C₅²⁹⁺ as a twisted bow tie: a lower bound from the local energy of a combination of Slater functions

An electron moves around these fixed nuclei, with positions (x, y, z) in bohr:
  1: charge 6 at (0, 0, 0)
  2: charge 6 at (0.096, 0, 0.209)
  3: charge 6 at (−0.096, 0, 0.209)
  4: charge 6 at (0, 0.096, −0.209)
  5: charge 6 at (0, −0.096, −0.209)
E is the ground-state energy. In atomic units, without the constant repulsion between the nuclei, H = −∇²/2 + V, where V is the sum over the nuclei of −(charge)/(distance from the nucleus). Write Δ for ∇².
A variational calculation with many Gaussians gives E ≈ −119.7 (computed). The task is to prove a lower bound without a basis set.

Terms that are alike share a coefficient, and are written as sums:
  Σ is over all the nuclei
  Σ_A is over nucleus 1
  Σ_B is over nuclei 2, 3, 4 and 5
  Σ_K is over the pairs (2, 3) and (4, 5), 0.19 apart
  Σ_L is over the pairs (1, 2), (1, 3), (1, 4) and (1, 5), 0.23 apart
  Σ_T is over the triples (1, 2, 3) and (1, 4, 5)
Inside a sum, a, b and d are the electron's distances from the first, second and third nucleus. So |∇a| = 1 and Δa = 2/a, and c = ∇a·∇b is the cosine of the angle between the directions to the two nuclei. Also r² = x² + y² + z².

For a positive function P, which may have cusps but no kink across a surface, the local energy of φ = P is
  W = Hφ/φ = V − ΔP/(2P).
For any state ψ, integration by parts gives ⟨ψ|H − W|ψ⟩ = ∫|∇ψ − ψ∇φ/φ|²/2 ≥ 0, so E ≥ inf W (Barta's inequality). If P is a linear combination of fixed functions, W ≥ a given bound is one linear constraint on the coefficients for each point, so the best bound comes from linear programs, and needs no integrals. Only a few constraints are active. Adding a multiple of f to P changes W at the rate ((V − W)f − Δf/2)/P. The sum of these rates, weighted by the active constraints' Lagrange multipliers, is the rate at which the best bound starts to change, so it gives the coefficient's sign. The exception is an f that outgrows P far away, as a negative coefficient would then make P negative. Limits are for ε → 0⁺. Where W diverges, the constraint is that its leading coefficient is not negative, and the rates are those of that coefficient. The rates use the printed coefficients. Multipliers and optimized values are only computed. The multipliers add up to 1, apart from those where W diverges, and negligible ones are left out. “Proved” means that P > 0 and W ≥ the bound were verified for all configurations by interval arithmetic on boxes, with 1/r as a coordinate far away, and with each pole bounded through its coefficient. Proved bounds are rounded down, and the gaps and their percentages come from the bounds and E as printed.

Far away, W tends to −k²/2 if P falls off as exp(−kr), so the bound can only approach E if k ≤ √(−2E) ≈ 15.5. Start with equal orbitals on all the nuclei, P = Σ(exp(−14a)). At a nucleus, W has a pole with coefficient 14/P minus the charge. For one nucleus of each kind:
  nucleus 1: P ≈ 1.160, coefficient 6.069
  nucleus 2: P ≈ 1.112, coefficient 6.590
No pole is negative, and E ≥ −167 is proved, which leaves a gap of 47 to the computed E. W is lowest at (0, 0, −0.12), 0.12 from nucleus 1, which is constraint (1).

Each new term comes from a scan of simple ones, with exponents and constants sized from the variational calculation. Every candidate in turn is added, with all the coefficients roughly optimized, and is set aside if that fails or makes them very large. One of the rest is picked by how close its bound comes to the computed E, with a penalty for a long formula. The other candidates shown are sampled afterwards, favouring those that gain, but leaving out any that beat it or nearly tie. Pairs of the candidates shown are tried too, though some may be skipped. A pair is kept only if it looks clearly better than those tried that include the term picked and have no tiny coefficient. The search also tries dropping a term that it added earlier. These tries are reported only when they are adopted.

Round 1. About 70 candidates are tried for a term βf, including these:
  f = Σ_A(exp(−14a)/(0.2 + a)), Δf = Σ_A((−28/(a(0.2 + a)) + 196/(0.2 + a) − 2/(a(0.2 + a)²) + 28/(0.2 + a)² + 2/(0.2 + a)³) exp(−14a)).
  f = Σ_A(a² exp(−14a)), Δf = Σ_A((6 − 84a + 196a²) exp(−14a)). It outgrows P far away, so β ≥ 0.
  f = Σ_L((a + b)² exp(−7a − 7b)), Δf = Σ_L((4(a + b)/a − 14(a + b)²/a + 4(a + b)/b − 14(a + b)²/b + 4(1 + c) − 56(1 + c)(a + b) + 98(1 + c)(a + b)²) exp(−7a − 7b)). It outgrows P far away, so β ≥ 0.
  f = Σ_L((b − a) exp(−14b)), Δf = Σ_L((−2/a + 2/b − 56 + 28a/b − 196a + 196b + 28c) exp(−14b)).
  f = Σ_L(exp(−7a − 7b)), Δf = Σ_L((−14/a − 14/b + 98 + 98c) exp(−7a − 7b)).
With all the coefficients optimized again:
  f | rate at (1) | best β | bound
  Σ_A(exp(−14a)/(0.2 + a)) | −21 | −0.11 | −164
  Σ_A(a² exp(−14a)) | 0.17 | 37 | −162
  Σ_L((a + b)² exp(−7a − 7b)) | 0.11 | 19 | −165
  Σ_L((b − a) exp(−14b)) | 15 | 2.6 | −144
  Σ_L(exp(−7a − 7b)) | 53 | 2.0 | −138
Keep Σ_L(exp(−7a − 7b)), so that P = Σ(exp(−14a)) + β Σ_L(exp(−7a − 7b)).
With β = 2, E ≥ −138.5 is proved, which leaves a gap of 19.
At the optimum, the active constraint is:
  (1) (0, 0, −0.22), 0.097 from nuclei 4 and 5: multiplier 1

Round 2. About 70 candidates are tried for a term γf, including these:
  f = exp(−20√(0.02 + r²)), Δf = (400r²/(0.02 + r²) + 20r²/((0.02 + r²)√(0.02 + r²)) − 60/√(0.02 + r²)) exp(−20√(0.02 + r²)).
  f = Σ_L((a + b)² exp(−7a − 7b)). It outgrows P far away, so γ ≥ 0.
  f = Σ_K(exp(−2.8a − 11.2b) + exp(−11.2a − 2.8b)), Δf = Σ_K((−5.6/a − 22.4/b + 7.84(17 + 8c)) exp(−2.8a − 11.2b) + (−22.4/a − 5.6/b + 7.84(17 + 8c)) exp(−11.2a − 2.8b)).
  f = Σ_K((a + b) exp(−7a − 7b)), Δf = Σ_K((2/a + 2/b − 56 − 14a/b − 14b/a + 98a + 98b − 28c + 98ac + 98bc) exp(−7a − 7b)). It outgrows P far away, so γ ≥ 0.
  f = Σ_B(a exp(−14a)), Δf = Σ_B((2/a − 56 + 196a) exp(−14a)). It outgrows P far away, so γ ≥ 0.
With all the coefficients optimized again:
  f | rate at (1) | best γ | bound
  exp(−20√(0.02 + r²)) | −0.48 | −4.0 | −137.3
  Σ_L((a + b)² exp(−7a − 7b)) | −0.47 | no gain (meaning under about 1% of what is left to gain)
  Σ_K(exp(−2.8a − 11.2b) + exp(−11.2a − 2.8b)) | 34 | 6.9 | −132.0
  Σ_K((a + b) exp(−7a − 7b)) | −0.23 | no gain
  Σ_B(a exp(−14a)) | 2.0 | 5.6 | −133.0
Keep Σ_K(exp(−2.8a − 11.2b) + exp(−11.2a − 2.8b)), so that P = Σ(exp(−14a)) + β Σ_L(exp(−7a − 7b)) + γ Σ_K(exp(−2.8a − 11.2b) + exp(−11.2a − 2.8b)).
With γ = 7 and β = 70, E ≥ −132.1 is proved, which leaves a gap of 12.
At the optimum, the active constraints are:
  (1) (0.2, 0, −0.03), 0.20 from nucleus 1: multiplier 0.9
  (2) (0, 0.11, −0.28), 0.072 from nucleus 4: multiplier 0.1

Round 3. About 70 candidates are tried for a term δf, including these:
  f = Σ_K((a² − b²) exp(−40a) + (b² − a²) exp(−40b)), Δf = Σ_K((−240a + 80b²/a + 1600a² − 1600b² + 160bc) exp(−40a) + (80a²/b − 240b − 1600a² + 160ac + 1600b²) exp(−40b)).
  f = Σ_L((a + b) exp(−7a − 7b)), Δf = Σ_L((2/a + 2/b − 56 − 14a/b − 14b/a + 98a + 98b − 28c + 98ac + 98bc) exp(−7a − 7b)). It outgrows P far away, so δ ≥ 0.
  f = Σ_A(a exp(−40a)), Δf = Σ_A((2/a − 160 + 1600a) exp(−40a)).
  f = Σ_A(a exp(−14a)), Δf = Σ_A((2/a − 56 + 196a) exp(−14a)). It outgrows P far away, so δ ≥ 0.
  f = Σ_B(exp(−14a)/(0.2 + a)), Δf = Σ_B((−28/(a(0.2 + a)) + 196/(0.2 + a) − 2/(a(0.2 + a)²) + 28/(0.2 + a)² + 2/(0.2 + a)³) exp(−14a)).
  f = Σ_B(a³ exp(−14a)), Δf = Σ_B((12a − 112a² + 196a³) exp(−14a)). It outgrows P far away, so δ ≥ 0.
With all the coefficients optimized again:
  f | rates at (1), (2) | weighted sum | best δ | bound
  Σ_K((a² − b²) exp(−40a) + (b² − a²) exp(−40b)) | 0.00015, 0.046 | 0.0047 | no gain
  Σ_L((a + b) exp(−7a − 7b)) | 0.20, 0.026 | 0.18 | 25 | −123.5
  Σ_A(a exp(−40a)) | −0.0028, −0.00010 | −0.0025 | −270 | −131.4
  Σ_A(a exp(−14a)) | 0.049, −0.017 | 0.042 | 14 | −129.8
  Σ_B(exp(−14a)/(0.2 + a)) | −0.81, 6.9 | −0.039 | no gain
  Σ_B(a³ exp(−14a)) | 0.0077, −0.0069 | 0.0062 | 430 | −129.5
Keep Σ_L((a + b) exp(−7a − 7b)), so that P = Σ(exp(−14a)) + β Σ_L(exp(−7a − 7b)) + γ Σ_K(exp(−2.8a − 11.2b) + exp(−11.2a − 2.8b)) + δ Σ_L((a + b) exp(−7a − 7b)).
With δ = 25, γ = 3.2 and β = 14.4, E ≥ −123.5 is proved, which leaves a gap of 3.8.
At the optimum, the active constraints are:
  (1) (0.09, 0, −0.01), 0.091 from nucleus 1: multiplier 0.71
  (2) (0.04, 0, −0.22), 0.10 from nuclei 4 and 5: multiplier 0.29
  (3) (ε, 0, 0), on nucleus 1: the coefficient of 1/ε in W, multiplier 2.3

Round 4. So far k = 14. Try other values in P = Σ(exp(−ka)) + β Σ_L(exp(−0.5ka − 0.5kb)) + γ Σ_K(exp(−0.8ka − 0.2kb) + exp(−0.2ka − 0.8kb)) + δ Σ_L((a + b) exp(−0.5ka − 0.5kb)), optimizing the coefficients for each:
  k = 11: −130.5
  k = 12: set aside (meaning that the optimization failed, or made a coefficient far larger)
  k = 13: −124.6
  k = 14: −123.5
  k = 15: −122.3
Keep k = 15, so that P = Σ(exp(−15a)) + β Σ_L(exp(−7.5a − 7.5b)) + γ Σ_K(exp(−12a − 3b) + exp(−3a − 12b)) + δ Σ_L((a + b) exp(−7.5a − 7.5b)).
With δ = 32, γ = 2.8 and β = 8.3, E ≥ −122.4 is proved, which leaves a gap of 2.7.
At the optimum, the active constraints are:
  (1) (0.08, 0, −0.19), 0.13 from nuclei 4 and 5: multiplier 0.58
  (2) (0, 0.11, 0.02), 0.11 from nucleus 1: multiplier 0.42
  (3) (ε, 0, 0), on nucleus 1: the coefficient of 1/ε in W, multiplier 3

Round 5. About 70 candidates are tried for a term ηf, including these:
  f = Σ_T((a + b + d) exp(−5a − 5b − 5d)).
  f = Σ_T(abd exp(−5a − 5b − 5d)). It outgrows P far away, so η ≥ 0.
  f = Σ_L(b exp(−15a)), Δf = Σ_L((2/b − 30b/a + 225b − 30c) exp(−15a)).
  f = Σ_L(exp(−10a − 10b)), Δf = Σ_L((−20/a − 20/b + 200 + 200c) exp(−10a − 10b)).
  f = Σ_L(exp(−7.5a − 15b)), Δf = Σ_L((−15/a − 30/b + 281.25 + 225c) exp(−7.5a − 15b)).
With all the coefficients optimized again:
  f | rates at (1), (2), (3) | weighted sum | best η | bound
  Σ_T((a + b + d) exp(−5a − 5b − 5d)) | 0.15, 0.032, −0.023 | 0.031 | no gain
  Σ_T(abd exp(−5a − 5b − 5d)) | −0.0011, −0.00048, −0.00084 | −0.0034 | no gain
  Σ_L(b exp(−15a)) | −0.61, 0.10, 0.65 | 1.6 | 2.7 | −121.08
  Σ_L(exp(−10a − 10b)) | −0.325, −0.603, 0.127 | −0.061 | −1.1 | −122.30
  Σ_L(exp(−7.5a − 15b)) | −0.41, −0.56, 0.015 | −0.43 | −2.2 | −121.81
Keep Σ_L(b exp(−15a)), so that P = Σ(exp(−15a)) + β Σ_L(exp(−7.5a − 7.5b)) + γ Σ_K(exp(−12a − 3b) + exp(−3a − 12b)) + δ Σ_L((a + b) exp(−7.5a − 7.5b)) + η Σ_L(b exp(−15a)).
With η = 3, δ = 118, γ = 10.8 and β = 28.4, E ≥ −121.1 is proved, which leaves a gap of 1.4.

So far, P = Σ(exp(−15a)) + 28.4 Σ_L(exp(−7.5a − 7.5b)) + 10.8 Σ_K(exp(−12a − 3b) + exp(−3a − 12b)) + 118 Σ_L((a + b) exp(−7.5a − 7.5b)) + 3 Σ_L(b exp(−15a))
gives E ≥ −121.1. The gap is 1.2% of the binding energy, −E.

The search went further. Those steps are left out, as each gained little or was not proved, but they did lead to a better bound. The best one proved is E ≥ −120.97, which leaves a gap of 1.3, and comes from
  P = Σ(exp(−15a)) + 33.3 Σ_L(exp(−7.5a − 7.5b)) + 13.8 Σ_K(exp(−12a − 3b) + exp(−3a − 12b)) + 134 Σ_L((a + b) exp(−7.5a − 7.5b)) + 4 Σ_L(b exp(−15a)) + 50 exp(−20√(0.05 + r²)).